Frustrating spins 1/2 on an elongated square bipyramid

All 10 sites have spin s = 1/2. H = Σ J Sᵢ·Sⱼ over 20 bonds:
J = 1 on 1–5, 1–9, 2–6, 2–9, 3–7, 3–9, 4–8, 4–9, 5–10, 6–10, 7–10, 8–10
J = x on 1–2, 1–4, 2–3, 3–4, 5–6, 5–8, 6–7, 7–8
As x rises from 0, bound the first point x* at which the ground state's total spin changes.

Bounds are rounded outwards (lower ones down, upper ones up), and the intercepts and slopes of the states' lines are rounded up.

Write H = A + xB. For x ≤ 0, Lieb–Mattis applies to the sublattices {1,2,3,4,10} and {5…9}, of spins 5×1/2 = 5/2 and 5×1/2 = 5/2, so S = 0. Let E be the lowest energy with S = 0, and F that of the other 5 sectors. Certified diagonalization (<0.1 s) gives, at x = 0:
S | multiplets | energy ≥ | slope ⟨B⟩ ≤
0 | 42 | −4.973 | 1.259
1 | 90 | −4.399 | 1.530
2 | 75 | −3.444 | 1.907
3 | 35 | −2.303 | 1.994
The 2 sectors left out have energy ≥ 0.219.

Split B into solvable pieces, with S(…) summing spins:
  S(1,3)·S(2,4) ≥ −1×(1 + 1) = −2; likewise S(5,7)·S(6,8)
So B ≥ −2×2 = −4. By Weyl, F ≥ −4.399 − 4x while E's state at x = 0 gives E ≤ −4.972 + 1.259x, so x* ≥ 0.573/5.259 ≥ 0.108.

E and F are concave, so they lie above their chords and below their states' lines ⟨A⟩ + x⟨B⟩. The spin holds while one of E's lines is under F's chords, and has changed once one of F's lines is under E's chords.
x = 2: E ≥ −8.476 with line −1.148 − 3.663x, and F ≥ −8.421 (S = 1) with line −0.905 − 3.757x.
  −4.972 + 1.259x minus F's chord is −0.573 at 0 and 5.967 at 2, so x* ≥ 2×0.573/6.54 ≥ 0.17.
x = 1: E ≥ −5.323 with line −3.078 − 2.244x, and F ≥ −4.953 (S = 1) with line −2.082 − 2.87x.
  −4.972 + 1.259x minus F's chord is −0.573 at 0 and 1.24 at 1, so x* ≥ 1×0.573/1.813 ≥ 0.31.
x = 0.5: E ≥ −4.653 with line −4.525 − 0.254x, and F ≥ −3.989 (S = 1) with line −3.731 − 0.513x.
  [0, 0.5] is safe: at worst, where two of E's lines meet at 0.447/1.513, −4.600 < −4.157.
  [0.5, 1] is safe: at worst, where two of E's lines meet at 1.447/1.99, −4.709 < −4.427.
  −3.078 − 2.244x minus F's chord is −0.369 at 1 and 0.855 at 2, so x* ≥ 1 + 1×0.369/1.224 ≥ 1.30.
x = 1.5: E ≥ −6.729 with line −1.847 − 3.254x, and F ≥ −6.589 (S = 1) with line −1.281 − 3.537x.
  [1, 1.5] is safe: at worst, at 1.5, −6.728 < −6.589.
  [1.5, 2] is safe: at worst, at 2, −8.474 < −8.421.

So S = 0 for every x up to 2, and x* is larger, if it exists. Classical spins start to cant near 0.250. Further diagonalization finds a ground state with S = 0 at x = 3, 5 and 10.